Cutting a C₂₄H₁₈ hydrocarbon with four hexagons into fragments: lower bounds in the Hubbard model

The molecule is C₂₄H₁₈, with the SMILES C(=Cc1cccc2ccccc12)c1ccc(-c2ccccc2)cc1. Its 24 carbons, numbered in that order, have one π orbital each, and the 27 bonds are 1–2–…–12, 13–14–…–22, 23–24, 1–13, 3–12, 7–12, 13–24, 16–23 and 17–22. The Hamiltonian is H = −Σ tᵢⱼhᵢⱼ + U Σ nᵢ↑nᵢ↓, where hᵢⱼ = Σσ (c†ᵢσ cⱼσ + h.c.) hops along a bond. The hopping tᵢⱼ is 1.1 on 1–2, 0.9 on 1–13, 2–3 and 16–17, and 1 on the other bonds, with U = 2.

We bound E₀, the lowest energy of this finite lattice model with 24 π electrons, using interacting pieces of at most six atoms.

Bounds are rounded outwards (lower ones down, upper ones up), unless marked “about”. Gaps and percentages come from the printed numbers.

From above, the best determinant found gives −20.906 and a matrix-product state of bond dimension 300 gives E₀ ≤ −22.496, with a hopping energy of −31.3. For a lower bound, put xᵢ = nᵢ − 1 and qᵢ = xᵢ²/2. Since Σxᵢ = 0, the on-site terms equal 2Σqᵢ. If H is cut into pieces, E₀ is at least the sum of their lowest eigenvalues, each taken over all electron numbers N and spins S (Anderson's bound).

Start with the bonds. Each term is shared equally among those of the 27 pieces that contain it. Like pieces share a row.

piece | how many | N, S | energy ≥
−1.1h₁₂ + q₁ + q₂ | 1 | 2, 0 | −1.7562
−0.9h₁,₁₃ + q₁ + (2/3)q₁₃ | 2 | 2, 0 | −1.4310
−h₃₄ + (2/3)q₃ + q₄ | 10 | 2, 0 | −1.6263
−h₃,₁₂ + (2/3)(q₃ + q₁₂) | 2 | 2, 0 | −1.6943
−h₄₅ + q₄ + q₅ | 11 | 2, 0 | −1.5616
−0.9h₁₆,₁₇ + (2/3)(q₁₆ + q₁₇) | 1 | 2, 0 | −1.4973

So E₀ ≥ −1.7562 − 2×1.4310 − 10×1.6263 − 2×1.6943 − 11×1.5616 − 1.4973 = −42.9447. The pieces' ground states disagree: ⟨q₃⟩ is 0.194 in {2, 3} but 0.209 in {3, 12} (the symmetry-averaged trial state has 0.190). Moving a little of a term to the piece where it contributes the higher energy raises the sum.

The next table tunes the shares, then adds a free-electron piece that spans the whole graph (its minimum is −Σ|one-electron levels|), and then lets overlapping pieces trade terms Sᵢ·Sⱼ, xᵢxⱼ and longer hops that cancel in the sum. A linking piece is a bond that those rings miss, with its neighbours if that makes at most six.

pieces | how many | atoms in each | equal | tuned | free piece | trades | gap/hopping energy | seconds
bonds | 27 | 2 | −42.95 | −42.93 | −29.84 | −29.84 | 23% | 4.3
stars (an atom and its neighbours) | 24 | 3–4 | −27.32 | −25.42 | −25.33 | −25.25 | 8.8% | 8.2
connected triples | 36 | 3 | −29.50 | −27.78 | −26.10 | −26.06 | 11% | 10
hexagons with linking pieces | 8 | 4–6 | −25.67 | −24.62 | −24.25 | −23.79 | 4.1% | 35
connected sets of four | 54 | 4 | −29.81 | −25.04 | −24.96 | −23.87 | 4.4% | 54
bonds with all their neighbours | 27 | 4–6 | −27.53 | −24.91 | −24.82 | −23.39 | 2.9% | 61

For the bonds with all their neighbours, the three steps remove 52%, 2% and 28% of the equal shares' gap. Without the free piece, the tuned bonds do worse than simply dropping U, which gives about −32.91.

Here is a whole certificate on the hexagons with linking pieces, with the shares from the column “free piece” rounded. One piece is left with no terms. A piece's slack is its mean in the trial state less its bound.

piece | copies | N, S | energy ≥ | slack
−0.3h₁₂ − 0.6h₂₃ − 0.4h₃₄ − 0.5h₃,₁₂ + 0.1q₁ + 1.4q₂ + 2.1q₃ + 0.5q₁₂ | 1 | 5, 1/2 | −1.404 | 0.237
−0.5h₁₂ − 0.7h₁,₁₃ − 0.3(h₁₃,₁₄ + h₁₃,₂₄) + 1.9q₁ + 0.6q₂ + 1.4q₁₃ | 1 | tie, 4 to 6 electrons | −1.508 | 0.201
−0.3h₃₄ − 0.9(h₄₅ + h₅₆) − 0.5h₆₇ − 0.1h₇,₁₂ − 0.1q₃ + 2(q₄ + q₅ + q₆) + 0.9q₇ | 1 | 6, 0 | −2.223 | 0.183
−0.5h₇₈ − 0.2h₇,₁₂ − (h₈₉ + h₉,₁₀) − 0.9h₁₀,₁₁ − 0.6h₁₁,₁₂ + 1.1q₇ + 2(q₈ + q₉ + q₁₀ + q₁₁) + 1.5q₁₂ | 1 | 6, 0 | −3.456 | 0.287
−0.5(h₁₃,₁₄ + h₁₃,₂₄) − 0.9(h₁₄,₁₅ + h₂₃,₂₄) − 0.6(h₁₅,₁₆ + h₁₆,₂₃) + 0.6q₁₃ + 2(q₁₄ + q₁₅ + q₂₃ + q₂₄) + 0.8q₁₆ | 1 | 6, 0 | −3.428 | 0.215
−0.2(h₁₅,₁₆ + h₁₆,₂₃) − 0.7h₁₆,₁₇ − 0.6(h₁₇,₁₈ + h₁₇,₂₂) + 1.2q₁₆ + 2q₁₇ + 0.1(q₁₈ + q₂₂) | 1 | tie, 5 to 7 electrons | −1.932 | 0.217
−0.3(h₁₇,₁₈ + h₁₇,₂₂) − (h₁₈,₁₉ + h₁₉,₂₀ + h₂₀,₂₁ + h₂₁,₂₂) + 1.9(q₁₈ + q₂₂) + 2(q₁₉ + q₂₀ + q₂₁) | 1 | 6, 0 | −4.102 | 0.097
−0.3(h₁₂ + h₂₃ + h₃₄) − 0.2(h₁,₁₃ + h₁₃,₁₄ + h₁₃,₂₄ + h₁₅,₁₆ + h₁₆,₁₇ + h₁₆,₂₃) − 0.5(h₃,₁₂ + h₆₇ + h₇₈) − 0.1(h₄₅ + h₅₆ + h₁₀,₁₁ + h₁₄,₁₅ + h₁₇,₁₈ + h₁₇,₂₂ + h₂₃,₂₄) − 0.7h₇,₁₂ − 0.4h₁₁,₁₂ | 1 | free | −6.270 | 0.389

So E₀ ≥ −1.404 − 1.508 − 2.223 − 3.456 − 3.428 − 1.932 − 4.102 − 6.270 = −24.323. The slacks add up to 1.826, which is this certificate's gap up to rounding, and 21% of that lies in the free piece. The best entry in the table of all the cuts gives −23.39 ≤ E₀ ≤ −22.496.